Vibrational levels v = 0 to 3 of ⁹Be¹²⁷I

The ²Σ⁺ state of ⁹Be¹²⁷I, not rotating and with electron spin ignored, is modelled in cm⁻¹ on the whole line by

H = −3.386 d²/dx² + V, V = 25800y² + 400y³ + 1500y⁴ + 200y⁵ + 500y⁶, y = 1 − e⁻ˣ < 1.

Here x = 1.3(r − 2.214) for a bond length r in Å, and the reduced mass 8.4146 u gives the kinetic coefficient K = 3.386. V was fitted to CCSD(T)/def2-TZVPP energies from 1.91 to 2.67 Å (rms error 0.7 cm⁻¹ about its unrounded minimum) and made to keep a single well outside that range; the rounded numbers define H.

Enclose the eigenvalues E₀ < … < E₃. Could a single Morse curve have these 4 levels? All claims are about this model, not about experiment.

Bounds, including derived ones and any figure marked "at least", are rounded outwards (lower ones down, upper ones up). Unless stated otherwise, widths and differences come from the printed numbers.

A lower bound on E₃ from a trial function needs one on E₄ first. The Morse curve M = 25900(y + 0.0004)² − 4 lies under V, since V − M ≈ 3.996 − 20.72y − 100y² + 400y³ + 1500y⁴ + 200y⁵ + 500y⁶ is never negative for y ≤ 1 (Sturm's theorem). Its levels, 592.5118(v + ½) − 3.386(v + ½)² − 4, are lower bounds by the min–max principle: E₀ ≥ 291.4, E₁ ≥ 877.1, E₂ ≥ 1456.1, E₃ ≥ 2028.3 and E₄ ≥ 2593.7.

As trial functions take φ_v = exp(−(87.03 − v)x − 87.5e⁻ˣ) L_v^(174.06 − 2v)(175e⁻ˣ), with L a Laguerre polynomial. They are the eigenfunctions of a Morse curve close to 25924(y + 0.000343)², and their mean energies ε and variances σ² are rational. Kato's inequalities, ε − σ²/(β − ε) ≤ E_v ≤ ε + σ²/(ε − α) for E_(v−1) ≤ α < ε < β ≤ E_(v+1), pass each level's best bound so far to its neighbour. Going down, the first step is 2032.14742 − 8.3021/(2593.7 − 2032.14742) for E₃. Going up from E₀ ≤ 294.8812, the first step is 879.98583 + 2.233/585.10463 for E₁.

v | ε | σ² | lower | upper
0 | 294.88117 | 1.302 | 294.8789 | 294.8812
1 | 879.98583 | 2.233 | 879.9819 | 879.9897
2 | 1459.07255 | 2.900 | 1459.0674 | 1459.0776
3 | 2032.14742 | 8.3021 | 2032.1326 | 2032.1620

Lehmann's method uses all functions at once: if (H − λ)(H − 2593.7) is negative on a j-dimensional space, at least j levels lie between λ and 2593.7, and as at most 4 lie below that, E_(4−j) > λ. Take exp(−(84.03 + k)x − 87.5e⁻ˣ) for k = 0, …, N − 1, which span φ₀ to φ₃ at N = 4. With Ritz values from above, the widths, in parts per million of the fundamental (585.1 cm⁻¹), are as follows. The first row is the table above, and the others are taken before rounding. Only the first row's time includes optimizing the exponents.

functions | E₀ | E₁ | E₂ | E₃ | time
one each | 3.9 | 13 | 17 | 50 | 400 ms
N = 4 | 0.0052 | 1.1 | 3.5 | 24 | 9 ms
N = 8 | <0.001 | <0.001 | <0.001 | 0.46 | 10 ms
N = 12 | <0.001 | <0.001 | <0.001 | <0.001 | 10 ms

Combining the same 4 functions divides the width by 750 for E₀, and by 2.1 for E₃. For v = 1, ε is provably below E_v (by 0.00020), so the mean alone would have been a false upper bound. The best of these enclosures for ⁹Be¹²⁷I, rounded outwards, are:

v | E_v | E_v − 2E_(v−1) + E_(v−2)
0 | [294.87945, 294.87946] | –
1 | [879.98603, 879.98604] | –
2 | [1459.07168, 1459.07169] | [−6.02095, −6.02091]
3 | [2032.13976, 2032.13977] | [−6.01759, −6.01755]

A Morse spectrum has equal second differences, so these levels are not one. Extrapolating it from the lowest three gives 3E₂ − 3E₁ + E₀ for v = 3. That lies in [2032.13637, 2032.13644], and is too low by at least 0.0033 cm⁻¹.

Gaps and ratios use the printed bounds unless stated. Intermediate decimals and uncertified values are each rounded from full precision.